Bounds on Be₂Li⁹⁺ (isosceles triangle with apex angle 90°, R = 1.25 bohr) carried over from other molecules

Two electrons move in the continuum around fixed nuclei: Be(1) and Be(2) are each a distance R from Li, at an angle of 90°, where R = 1.25. In atomic units Ĥ = h₁ + h₂ + 1/r₁₂, with h = −∇²/2 − 4/r_Be(1) − 3/r_Li − 4/r_Be(2). Energies omit the nuclear repulsion, 2·12/1.25 + 16/1.7678 ≈ 28.251. The point group is C2v, with Be(1) at (0, 0.88, −0.24), Li at (0, 0, 0.64) and Be(2) at (0, −0.88, −0.24). How well do certified results for other charges and sizes bound the energy E of its lowest singlet and triplet, with no new integral?

Bounds are rounded outwards (lower ones down, upper ones up), with L/κ and its weighted sum rounded down and the cost of missing charge up. Percentages come from the printed numbers.

Let another molecule have the certified lower bound L, and fit on some of these centres when enlarged κ times. Scaling gives κT − ΣZ/r + 1/r₁₂ ≥ L/κ with its charges Z, where T is the kinetic energy. Averaging over equivalent placings shares those charges out. From a library of solved molecules of comparable charge and size, a linear program picks some, with weights w that use no more repulsion than Ĥ has (Σw ≤ 1), and leave a share t = 1 − Σwκ ≥ 0 of T. If charges totalling z are missing once w is rounded down, they and tT are bounded like a hydrogenic atom, which costs z²/t for singlets and 5z²/(8t) for triplets. Then E is at least Σ wL/κ less that cost. Each row names a molecule, its charges and the centres that it is put on, and κ is the first two centres' distance here over that in the molecule (rounded up if irrational).

singlets of diatomics | L | κ | Z at Be(1) | Z at Li | L/κ | w
Be₂⁶⁺ (4, 4) on Be(1), Be(2) | −18.805 | 1.767767/2.5 ≈ 0.70711 | 4 | 0 | −26.595 | 0.059
B₂⁸⁺ (5, 5) on Be(1), Li | −32.327 | 1.25/1.25 = 1 | 2.5 | 5 | −32.327 | 0.208
B₂⁸⁺ (5, 5) on Be(1), Be(2) | −29.508 | 1.767767/2 ≈ 0.88389 | 5 | 0 | −33.385 | 0.452
N₂¹²⁺ (7, 7) on Be(1), Li | −62.137 | 1.25/1 = 1.25 | 3.5 | 7 | −49.710 | 0.279
weighted sum |  | 0.99798777 | 3.9925 | 2.993 | −37.2523 | 0.998

With z = 2·0.0075 + 0.007 and t = 0.00201223, E ≥ −37.2523 − 0.2406 = −37.4929.

singlets of up to three centres | L | κ | Z at Be(1) | Z at Li | L/κ | w
Li₂He⁶⁺ (3, 2, 3) on Be(1), Li, Be(2) | −14.205 | 1.25/1.5 = 5/6 | 3 | 2 | −17.046 | 0.66
B₃¹³⁺ (5, 5, 5) on Be(1), Li, Be(2) | −43.979 | 1.25/1 = 1.25 | 5 | 5 | −35.184 | 0.067
C₃¹⁶⁺ (6, 6, 6) on Be(1), Li, Be(2) | −58.125 | 1.25/1 = 1.25 | 6 | 6 | −46.500 | 0.223
N₂¹²⁺ (7, 7) on Be(1), Be(2) | −62.137 | 1.767767/1 ≈ 1.76777 | 7 | 0 | −35.150 | 0.048
weighted sum |  | 0.99735296 | 3.989 | 2.993 | −25.6644 | 0.998

With z = 2·0.011 + 0.007 and t = 0.00264704, E ≥ −25.6644 − 0.3178 = −25.9822. From above, the library's best singlet trial function for this shape, that of Li₂He⁶⁺ (3, 2, 3) on Be(1), Li, Be(2), with κ = 5/6, has T ≤ 8.150, 1/r₁₂ ≤ 0.563 and Σ1/r ≥ 3.303 at Be(1)/Be(2) and 1.548 at Li, so E ≤ 8.150/(5/6)² + (0.563 − 8·3.303 − 3·1.548)/(5/6) ≤ −24.870.

triplets of diatomics | L | κ | Z at Be(1) | Z at Li | L/κ | w
B₂⁸⁺ (5, 5) on Be(1), Be(2) | −29.508 | 1.767767/2 ≈ 0.88389 | 5 | 0 | −33.385 | 0.541
CB⁹⁺ (6, 5) on Li, Be(1) | −38.546 | 1.25/1.25 = 1 | 2.5 | 6 | −38.546 | 0.206
NC¹¹⁺ (7, 6) on Li, Be(1) | −54.574 | 1.25/1 = 1.25 | 3 | 7 | −43.660 | 0.213
N₂¹²⁺ (7, 7) on Be(1), Li | −62.065 | 1.25/1 = 1.25 | 3.5 | 7 | −49.652 | 0.038
weighted sum |  | 0.99793449 | 3.992 | 2.993 | −37.1882 | 0.998

With z = 2·0.008 + 0.007 and t = 0.00206551, E ≥ −37.1882 − 0.1601 = −37.3483.

triplets of up to three centres | L | κ | Z at Be(1) | Z at Li | L/κ | w
Li₂H⁵⁺ (3, 1, 3) on Be(1), Li, Be(2) | −11.781 | 1.25/2 = 0.625 | 3 | 1 | −18.850 | 0.114
Li₂He⁶⁺ (3, 2, 3) on Be(1), Li, Be(2) | −14.146 | 1.25/1.5 = 5/6 | 3 | 2 | −16.976 | 0.202
Be₃¹⁰⁺ (4, 4, 4) on Be(1), Li, Be(2) | −27.379 | 1.25/1.25 = 1 | 4 | 4 | −27.379 | 0.62
F₂¹⁶⁺ (9, 9) on Be(1), Be(2) | −102.357 | 1.767767/0.8 ≈ 2.20971 | 9 | 0 | −46.322 | 0.063
weighted sum |  | 299638519/300000000 | 3.995 | 2.998 | −25.4714 | 0.999

With z = 2·0.005 + 0.002 and t = 361481/300000000, E ≥ −25.4714 − 0.0747 = −25.5461. From above, the library's best triplet trial function for this shape, that of Li₂He⁶⁺ (3, 2, 3) on Be(1), Li, Be(2), with κ = 5/6, has T ≤ 8.674, 1/r₁₂ ≤ 0.510 and Σ1/r ≥ 3.395 at Be(1)/Be(2) and 1.478 at Li, so E ≤ 8.674/(5/6)² + (0.510 − 8·3.395 − 3·1.478)/(5/6) ≤ −24.810.

Solving this system directly shows the losses. In brackets is each bound's distance from the direct upper bound, relative to the ionization energy (the ion's ground energy, from a separate trial function, less this level's upper bound: −12.938 + 25.027 = 12.089 for ¹A₁, −12.938 + 24.964 = 12.026 for ³B₂):

spin | direct enclosure | direct, without electron repulsion | carried lower bounds | carried upper bound
singlet | [−25.027298, −25.027104] | −25.890 (7.1%) | −37.4929 (103%), −25.9822 (7.9%) | −24.870 (1.3%)
triplet | [−24.9649085, −24.9648709] | −25.595 (5.2%) | −37.3483 (103%), −25.5461 (4.8%) | −24.810 (1.3%)